19 spin-polarized electrons in a three-dimensional parabolic dot

N = 19 spin-polarized electrons have H = Σ½(pᵢ² + rᵢ²) + ΣV(rᵢⱼ) on ℝ³, in oscillator units, with V = 0.25/r for each of 171 pair distances r. This is Hooke's atom with ω = 16 in atomic units. E is the ground-state energy.

Bounds are rounded outwards (lower ones down, upper ones up), and the constants in the Onsager bound in the safe direction. Gaps come from the printed numbers.

Filling shells gives 1 × 1.5 + 3 × 2.5 + 6 × 3.5 + 9 × 4.5 = 70.5 for V = 0, of which 69 is internal. Keeping fractions x of the internal kinetic energy and y of the trap leaves 69√(xy).

Tangent: convexity in r² gives 1/r ≥ 3/(2 × 2.9) − r²/(2 × 2.9³). Over 171 pairs that uses 19 × 0.25/2.9³ = 0.19476 of the trap, so E ≥ 1.5 + 69√0.80524 + 64.125/2.9, at least 85.52.

Pairs: give them 0.02 of the kinetic energy and 0.22 of the trap, as 0.04p²/19 + 0.22r²/38 + 0.25/r each. Its levels are certified to be at least 0.1413 in odd states. So E ≥ 1.5 + 69√(0.98 × 0.78) + 171 × 0.1413 ≥ 85.98. Giving them everything, as Hall and Post do, yields 67.64.

Onsager: centre a countercharge 19 on the centre of mass, ρ = 0, filling a ball of radius 2.8. Its potential is at least 28.5(1 − ρ²/23.52)/2.8, and its self-energy is 216.6/2.8. Spreading each electron in a ball of radius 2.8/∛19 costs at most 0.9∛19/2.8. As field energy is positive, ΣV + 0.21639 × ½Σρᵢ² ≥ 0.25 × (116.035 − 16.297) up to rounding, so E ≥ 1.5 + 69√0.78361 + 24.934, at least 87.51.

From above, average the C(10, 9) determinants of least quanta at internal frequency Ω. By relative quanta q, with 1/r in units of √(Ω/2π):
q | pairs | ⟨1/r⟩ | product
1 | 1269/16 | 4/3 | 105.750
3 | 555/8 | 1 | 69.375
5 | 357/16 | 5/6 | 18.594
The sum is 193.719, so the energy is 1.5 + 34.5(Ω + 1/Ω) + 19.321√Ω, and Ω = 0.88 gives E ≤ 89.19.

Relative to the shift 89.19 − 70.5, the gaps are 20% for the tangent, 17% for pairs and 9.0% for Onsager, so 87.51 ≤ E ≤ 89.19.

For other N:
N | free | tangent point | tangent bound | radius | Onsager | Ω | upper
9 | 26.5 | 2.6 | 30.03 | 2.55 | 30.23 | 0.92 | 30.83
18 | 66 | 2.9 | 79.53 | 2.8 | 81.25 | 0.88 | 82.82
20 | 75 | 2.95 | 91.60 | 2.85 | 93.87 | 0.87 | 95.66
38 | 177 | 3.3 | 231.91 | 3.15 | 241.93 | 0.83 | 246.22